Four protons in the 0h11/2 shell with an attraction in J = 4 pairs alone: bounds on the lowest I = 5 level

Four protons occupy one j = 11/2 orbit, a finite basis of 12 states. In MeV,
H = −n₄,
where n_J counts the pairs of angular momentum J = 0, 2, …, 10. The lowest level thus has as many J = 4 pairs as its quantum numbers permit. Bound E, the lowest of the two levels with total spin I = 5.

Bounds are rounded outwards (lower ones down, upper ones up), and the certificate's collected terms down. Gaps and percentages come from the printed numbers.

⟨H⟩ depends only on the mean n_J ≥ 0, so minimizing it under any conditions that every state obeys bounds E from below. There are 4·3/2 = 6 pairs, so E ≥ 6·(−1) = −6. Written as a sum over pairs, I² fixes X = 6 n₂ + 20 n₄ + 42 n₆ + 72 n₈ + 110 n₁₀ at I(I + 1) + 4·2·j(j + 1) = 30 + 286 = 316. These sum rules give −3.83, at n₄ = 172/45 and n₁₀ = 98/45.

The square of the rank-k multipole operator (k = 2, …, 11) can't be negative. Recoupled into pairs, it is G_k = 4 + 2 Σ R_k(J) n_J ≥ 0, with R_k(J) = −12{11/2 11/2 J; 11/2 11/2 k} (a 6j symbol). With v particles unpaired (the seniority), the quasi-spin Casimir gives n₀ = (4 − v)(10 − v)/24. Only v = 4 occurs here, so n₀ = 0.

Of these 11 inequalities the minimum violates one. Each step imposes the violated one that raises the bound most. Bounds come from the unrounded minima.
1. G₄ = 4 + (6006 n₀ + 1614 n₂ − 2593 n₄ − 525 n₆ + 2373 n₈ − 2871 n₁₀)/3003 is −1.38 there. Imposing G₄ ≥ 0 gives E ≥ −3.49, at n₄ ≈ 3.48, n₈ ≈ 0.810 and n₁₀ ≈ 1.71.
Now all 11 hold. For a certificate, subtract the conditions with rounded multipliers, collect terms, and give all 6 pairs the lowest coefficient:
H ≥ H − 0.2473 G₄ − 0.01137 (X − 316)
≥ 2.603 − 0.495 n₀ − 0.202 n₂ − 1.014 n₄ − 0.435 n₆ − 1.015 n₈ − 1.015 n₁₀
≥ 2.603 − 6·1.015 ≥ −3.49.
Leaving out one group at a time, the linear program falls to −3.83 without the even-rank G_k, and can spare seniority or the odd-rank G_k.

Trial states in this sector bound E from above. One of greatest G₂, with n_J ≈ 0, 0.90, 1.52, 0.65, 1.81, 1.11, gives E ≤ −1.52. The best I = 5 vector in 23 determinants (10 ms), with n_J ≈ 0, 0.45, 2.07, 0.41, 2.21, 0.87, gives E ≤ −2.06. The best vector's excess of 1.43 MeV over −3.49 comes from the certificate's terms (multiplier times value in the unrounded state), led by 0.2473·3.30 for G₄ (57%), 0.813·0.446 for n₂ (25%) and 0.58·0.408 for n₆ (17%). The other 1% is rounding and smaller terms.

For O of the form a†a†a† (T1) or a†a†a (T2), the three-body terms of O†O + OO† ≥ 0 cancel, which leaves 28 matrix conditions on the n_J, of size ≤ 6. Step 1 violates nine, above all T2 at rank 11/2. That one implies 61 n₀ + 11 n₂ − 6 n₄ + 5 n₆ + 12 n₈ − n₁₀ ≥ 0, where step 1 has −13, and this cut alone gives −3.13. With all 28, a minimum (uncertified) has n_J ≈ 0, 0.19, 2.83, 0.03, 1.76, 1.18.
conditions | E ≥ | gap | time
sum rules | −3.83 | 143% | <1 ms
linear program | −3.49 | 115% | <1 ms
+ T1 | −3.49 | 115% | 20 ms
+ T2 | −2.84 | 63% | 50 ms
Gaps to the upper bound are shares of the 1.24 MeV of binding below −0.82, the mean energy of all states. So −2.84 ≤ E ≤ −2.06 MeV, with the lower bound from the T2 row, whose own certificate isn't printed.

Adding ⟨H⟩ ≤ −2.06 and extremizing each n_J encloses its mean in the true lowest state.
J | linear program | + T1, T2
0 | 0.00 to 0.00 | 0.00 to 0.00
2 | 0.00 to 1.53 | 0.00 to 1.24
4 | 2.06 to 3.49 | 2.06 to 2.84
6 | 0.00 to 2.34 | 0.00 to 1.85
8 | 0.00 to 3.79 | 0.49 to 2.76
10 | 0.00 to 2.42 | 0.50 to 2.00
An average state has n₄ = 9/11, so the lowest one has at least 2.5 times as many J = 4 pairs.